Sharing out the kinetic energy in H₈⁷⁺ as a piece of the face-centred cubic lattice

Nuclei 1–8, each of charge 1, are fixed at (0,0,1), (0,1,0), (1,0,0), (1,2,0), (2,0,1), (2,2,1), (3,0,0) and (3,1,1), in units of 1.2/√2. An electron in ℝ³, at distances r₁, …, r₈ from them, has H = −½Δ − 1/r₁ − … − 1/r₈ in atomic units. How well do fragments of fewer than 8 nuclei bound its ground energy E from below?

Bounds are rounded outwards (lower ones down, upper ones up). Gaps, and the percentages of them closed, come from the printed bounds.

The point group C₂ makes the sites within {1,7}, {2,8}, {3,5} and {4,6} equivalent. The distances are
site | to 1 | to 2 | to 3 | to 4 | to 5 | to 6 | to 7 | to 8
1 | 0 | 1.2 | 1.2 | 2.08 | 1.70 | 2.4 | 2.68 | 2.68
2 | 1.2 | 0 | 1.2 | 1.2 | 2.08 | 2.08 | 2.68 | 2.68
3 | 1.2 | 1.2 | 0 | 1.70 | 1.2 | 2.08 | 1.70 | 2.08
4 | 2.08 | 1.2 | 1.70 | 0 | 2.08 | 1.2 | 2.4 | 2.08

If H is an average of Hamiltonians with charges on fewer sites, E is at least the average of their ground energies, since H's ground state is a trial state for each of these fragments. If each fragment's weight is shared among its images under C₂, it's enough to match the total charges 2 on {1,7}, 2 on {2,8}, 2 on {3,5} and 2 on {4,6}. Single atoms do best with charge 8 each and the weights 1/4, 1/4, 1/4 and 1/4, which gives E ≥ −32. For more sites, a search with linear programs picks weights, and charges in steps of 0.5. Beyond pairs it skips some sets of sites, favouring the most spread out. Pairs are certified in spheroidal coordinates, larger fragments by Birman–Schwinger.

With nearest-neighbour pairs:
−½Δ − 4/r₁ − 4/r₃ (sites 1.2 apart) ≥ −11.79, weight 1/2
−½Δ − 4/r₂ − 4/r₄ (sites 1.2 apart) ≥ −11.79, weight 1/2
The charges add up: (1/2)(4) = 2 on {1,7}; (1/2)(4) = 2 on {2,8}; (1/2)(4) = 2 on {3,5}; (1/2)(4) = 2 on {4,6}. So E ≥ −(1/2)(11.79) − (1/2)(11.79) ≥ −11.79.

With all pairs:
−½Δ − 4/r₁ − 4/r₈ (sites 2.68 apart) ≥ −9.50, weight 1/2
−½Δ − 4/r₃ − 4/r₆ (sites 2.08 apart) ≥ −9.96, weight 1/2
The charges add up: (1/2)(4) = 2 on {1,7}; (1/2)(4) = 2 on {2,8}; (1/2)(4) = 2 on {3,5}; (1/2)(4) = 2 on {4,6}. So E ≥ −(1/2)(9.50) − (1/2)(9.96) ≥ −9.73.

With triples:
−½Δ − 3/r₁ − 3/r₄ − 3/r₅ (sites 2.08, 1.70, 2.08 apart) ≥ −8.01, weight 1/4
−½Δ − 2.5/r₁ − 2.5/r₄ − 2.5/r₇ (sites 2.08, 2.68, 2.4 apart) ≥ −5.54, weight 1/4
−½Δ − 2.5/r₂ − 2.5/r₃ − 3/r₈ (sites 1.2, 2.68, 2.08 apart) ≥ −7.05, weight 1/4
−½Δ − 2.5/r₂ − 2.5/r₅ − 2.5/r₆ (sites 2.08, 2.08, 1.70 apart) ≥ −6.16, weight 1/4
The charges add up: (1/4)(3) + (1/4)(5) = 2 on {1,7}; (1/4)(5.5) + (1/4)(2.5) = 2 on {2,8}; (1/4)(3) + (1/4)(2.5) + (1/4)(2.5) = 2 on {3,5}; (1/4)(3) + (1/4)(2.5) + (1/4)(2.5) = 2 on {4,6}. So E ≥ −(1/4)(8.01) − (1/4)(5.54) − (1/4)(7.05) − (1/4)(6.16) ≥ −6.69.

With quadruples:
−½Δ − 2/r₁ − 2/r₃ − 2/r₄ − 2.5/r₈ (sites 1.2, 2.08, 2.68, 1.70, 2.08, 2.08 apart) ≥ −6.42, weight 7/11
−½Δ − 1.5/r₁ − 1.5/r₃ − 2/r₆ − 2/r₇ (sites 1.2, 2.4, 2.68, 2.08, 1.70, 2.08 apart) ≥ −4.85, weight 4/33
−½Δ − 2/r₁ − 2/r₄ − 1.5/r₅ − 1.5/r₈ (sites 2.08, 1.70, 2.68, 2.08, 2.08, 1.2 apart) ≥ −4.91, weight 5/33
−½Δ − 2/r₂ − 1.5/r₃ − 2/r₅ − 2/r₆ (sites 1.2, 2.08, 2.08, 1.2, 2.08, 1.70 apart) ≥ −5.95, weight 1/11
The charges add up: (7/11)(2) + (4/33)(3.5) + (5/33)(2) = 2 on {1,7}; (7/11)(2.5) + (5/33)(1.5) + (1/11)(2) = 2 on {2,8}; (7/11)(2) + (4/33)(1.5) + (5/33)(1.5) + (1/11)(3.5) = 2 on {3,5}; (7/11)(2) + (4/33)(2) + (5/33)(2) + (1/11)(2) = 2 on {4,6}. So E ≥ −(7/11)(6.42) − (4/33)(4.85) − (5/33)(4.91) − (1/11)(5.95) ≥ −5.96.

All 8 nuclei together, with 9 Sturmian shells each, give −5.4321 ≤ E ≤ −5.4221 in 1.6 s. Gaps are measured from −5.4221.
fragments | site sets tried | lower | gap/(−E) | previous gap closed | added time
atoms | 4 | −32 | 490% | – | –
nearest-neighbour pairs | 6 | −11.79 | 117% | 76% | 0.1 s
all pairs | 16 | −9.73 | 79% | 32% | 0.3 s
triples | 16 | −6.69 | 23% | 71% | 28 s
quadruples | 13 | −5.96 | 9.9% | 58% | 39 s

By weight, the chosen pairs are 2.38 apart, against 1.82 over all 28 pairs. Searching again without one pair and its equivalents takes −9.73 to −9.82 for {3,6} and −9.73 for {1,8}. The pair bound lets each fragment choose its own state, with these uncertified moments:
state | ⟨−½Δ⟩ | ⟨1/r⟩ at 1,7 | ⟨1/r⟩ at 2,8 | ⟨1/r⟩ at 3,5 | ⟨1/r⟩ at 4,6
{1,8}, charges 4, 4 | 7.97 | 2.18 | 2.18 | – | –
{3,6}, charges 4, 4 | 7.83 | – | – | 2.22 | 2.22
all 8 | 1.0 | 0.704 | 0.759 | 1.03 | 0.743
On average they pay 7.90 of kinetic energy for 17.6 of attraction, where the real state pays 1.0 for 6.4.

The nuclei repel by at least 16.86, so the −11.79 from nearest-neighbour pairs, unlike the atoms' bound, puts this geometry above −0.5, the energy of hydrogen and 7 distant bare nuclei.